Whole electrons as constraints: HCO⁻ as the C–O bond stretches, (6e, 6o)

The model geometry is Cs, with these bond lengths in Å: C–O 1.22; C–H 1.32. Angle: H–C–O 109°. From there C–O is set to r = 1.22, 2.4, 3 and 3.9 Å, the pieces moving rigidly. At each point H is the Coulomb Hamiltonian of 6 electrons in the 6 active orbitals of a ¹A′ CASSCF/def2-SVP solution, with 5 inner orbitals (5 a′) kept full. This finite model is defined by its integrals in double precision, and its lower bounds say nothing about the continuum.

The active orbitals are rotated to diagonalize their Löwdin population on one side of the bond, A (C and H), assigned to A if that exceeds ½, and made natural within each side. At 3.9 Å, A has orbitals 1, 2, 3 and 4 of these (Cs labels):
1 (a′): σ(C–H); H 1s 54%, C 2p 43%
2 (a″): C 2pπ
3 (a′): C 2p
4 (a′): σ*(C–H); C 2p 47%, H 1s 43%
5 (a′): O 2p
6 (a″): O 2pπ

E(r) is H's lowest singlet eigenvalue, in millihartree (mEh) from −113.196 hartree, and the stretching energy is E(3.9 Å) − E(1.22 Å). Do the density-matrix lower bounds share out fractions of an electron, and what does it buy to forbid that?

Energy bounds are rounded outwards (lower ones down, upper ones up). The gaps and percentages that follow come from the printed numbers.

⟨H⟩ is linear in the one- and two-electron density matrices (the moments), so its minimum under conditions that every state obeys is a lower bound, here certified in interval arithmetic. The minimizing moments are called the optimum. With annihilators a, occupations n = a†a and their total N, ⟨B†B⟩ ≥ 0 for any linear combination B of monomials aa (D), a†a† (Q) or a†a (G). For aaa (T1) or a†aa (T2), the three-electron terms cancel in ⟨B†B + BB†⟩ ≥ 0. The moments are spin-invariant, and obey the sum rules ⟨X(N − 6)⟩ = ⟨XS_z⟩ = 0 for X = 1 or a†a.

A count K, meaning a sum of occupations with integer coefficients, has integer eigenvalues, so ⟨(K − j)(K − j − 1)⟩ ≥ 0 for every whole j. This cut is linear in the moments. It says that if ⟨K⟩ has the fractional part f, then K's variance is at least f(1 − f), where G only asks for 0.

Full CI gives a numerically exact trial state Ψ, and a stretching energy of 237.348 mEh. Each lower bound below is followed by its gap to the trial energy, as a share of that. N_A counts the active electrons on A, and is listed by its mean and variance (rounded and uncertified). A ! marks a variance that no state could have.
r | E ≤ | N_A in Ψ | E ≥ by DQG | its N_A | E ≥ by DQG+T1+T2 | its N_A
1.22 Å | 0.394 | 3.571, 0.625 | −2.99 (1.4%) | 3.573, 0.613 | 0.220 (0.073%) | 3.571, 0.623
2.4 Å | 204.31 | 3.738, 0.218 | 183.1 (8.9%) | 3.662, 0.143 ! | 196.28 (3.4%) | 3.687, 0.158 !
3 Å | 229.53 | 3.928, 0.071 | 205.4 (10%) | 3.751, 0.045 ! | 212.73 (7.1%) | 3.758, 0.037 !
3.9 Å | 237.742 | 3.995, 0.005 | 209.8 (12%) | 3.751, 0.005 ! | 212.3 (11%) | 3.752, 0.002 !
So at 3.9 Å, DQG and DQG+T1+T2 share the charge between the sides as no state or mixture of states could.

At 3.9 Å, Ψ has the leading weights |211011⟩ 0.969, |011211⟩ 0.018, |111111⟩ 0.0068, |210021⟩ 0.0049 (digits are occupations), and the mean occupations 1.96, 1.00, 0.99, 0.04, 1.01, 1.00. The DQG optimum has 1.95, 0.88, 0.87, 0.05, 1.13, 1.12. A search over coefficients 0 and ±1 now adds, at first one at a time, cuts that are violated by over 0.001 (n with no arrow counts both spins). Each line describes the optimum under the cuts above it, only the first few are shown, and a sum marked ≈ was taken before rounding. From DQG, each line's cut is the best of up to six tried, except an opening one for N_A.

From DQG, where E ≥ 209.8:
K = N_A = n₁ + n₂ + n₃ + n₄ has the mean 1.951 + 0.881 + 0.870 + 0.049 ≈ 3.751 and, from its terms' variances and covariances, the variance 0.094 + 0.106 + 0.114 + 0.094 + 2(0.005 − 0.002 − 0.094 − 0.108 − 0.004 + 0.001) ≈ 0.005, below 0.751×0.249 = 0.187 (in Ψ, 3.995 and 0.005). Imposing ⟨(K − 3)(K − 4)⟩ ≥ 0 gives E ≥ 235.25, with 91% of the gap closed.
K = n₂↑ + n₃↑ + n₄↓ + n₅↑ + n₆↑ − n₂↓ − n₃↓ − n₄↑ − n₆↓ has the mean 0.5056 and the variance 0.2414, below 0.5056×0.4944 = 0.2500 (in Ψ, 0.5026 and 0.2867). Imposing ⟨K(K − 1)⟩ ≥ 0 gains next to nothing.

From DQG+T1+T2, where E ≥ 212.3:
K = N_A = n₁ + n₂ + n₃ + n₄ has the mean 3.752 and the variance 0.002, below 0.752×0.248 = 0.186 (in Ψ, 3.995 and 0.005). Imposing ⟨(K − 3)(K − 4)⟩ ≥ 0 gives E ≥ 237.615, with 99.5% of the gap closed.

At 2.4 Å, the orbitals are 1 [σ(C–H), a′], 2 [C 2pπ, a″], 3 [C 2p, a′], 4 [σ*(C–H), a′], 5 [O 2p, a′] and 6 [O 2pπ, a″], with the first 4 on A. Ψ has the leading weights |211011⟩ 0.687, |210021⟩ 0.233, |201012⟩ 0.028, |011211⟩ 0.013, and the mean occupations 1.95, 0.97, 0.77, 0.04, 1.23, 1.03. The DQG optimum has 1.95, 0.93, 0.73, 0.05, 1.26, 1.08.

From DQG, where E ≥ 183.1:
K = N_A = n₁ + n₂ + n₃ + n₄ has the mean 1.946 + 0.930 + 0.735 + 0.051 ≈ 3.662 and, from its terms' variances and covariances, the variance 0.102 + 0.090 + 0.219 + 0.098 + 2(0.007 − 0.008 − 0.099 − 0.082 − 0.005 + 0.003) ≈ 0.143, below 0.662×0.338 = 0.224 (in Ψ, 3.738 and 0.218). Imposing ⟨(K − 3)(K − 4)⟩ ≥ 0 gives E ≥ 189.41, with 30% of the gap closed.
K = n₁↑ + n₄↑ + n₆↑ has the mean 1.5235 and the variance 0.2461, below 0.5235×0.4765 = 0.2494 (in Ψ, 1.5146 and 0.2517). Imposing ⟨(K − 1)(K − 2)⟩ ≥ 0 gives E ≥ 189.49, with 30% of the gap closed so far.

From DQG+T1+T2, where E ≥ 196.28:
K = N_A = n₁ + n₂ + n₃ + n₄ has the mean 3.687 and the variance 0.158, below 0.687×0.313 = 0.215 (in Ψ, 3.738 and 0.218). Imposing ⟨(K − 3)(K − 4)⟩ ≥ 0 gives E ≥ 198.75, with 31% of the gap closed.

The lower bounds after up to 12 such cuts each, with the share of each gap that the cut for N_A alone closes, and that all of them close (– if the search found none violated by over 0.001 at the start, or there was no gap):
r | DQG and cuts | N_A alone | all cuts | DQG+T1+T2 and cuts | N_A alone | all cuts
1.22 Å | −2.96 (1.4%) | – | 0.9% | 0.220 (0.073%) | – | –
2.4 Å | 189.50 (6.2%) | 30% (E ≥ 189.41) | 30% | 198.75 (2.3%) | 31% (E ≥ 198.75) | 31%
3 Å | 221.50 (3.4%) | 67% (E ≥ 221.48) | 67% | 227.51 (0.85%) | 88% (E ≥ 227.51) | 88%
3.9 Å | 235.29 (1.0%) | 91% (E ≥ 235.25) | 91% | 237.615 (0.054%) | 99.5% (E ≥ 237.615) | 99.5%

At 3.9 Å, DQG with cuts (3.2 s, the whole search included) is tighter than DQG+T1+T2 without (0.7 s). In this orbital space the stretching energy is at least 209.8 − 0.394 = 209.406 mEh by DQG, and at least 237.615 − 0.394 = 237.221 by DQG+T1+T2 and cuts.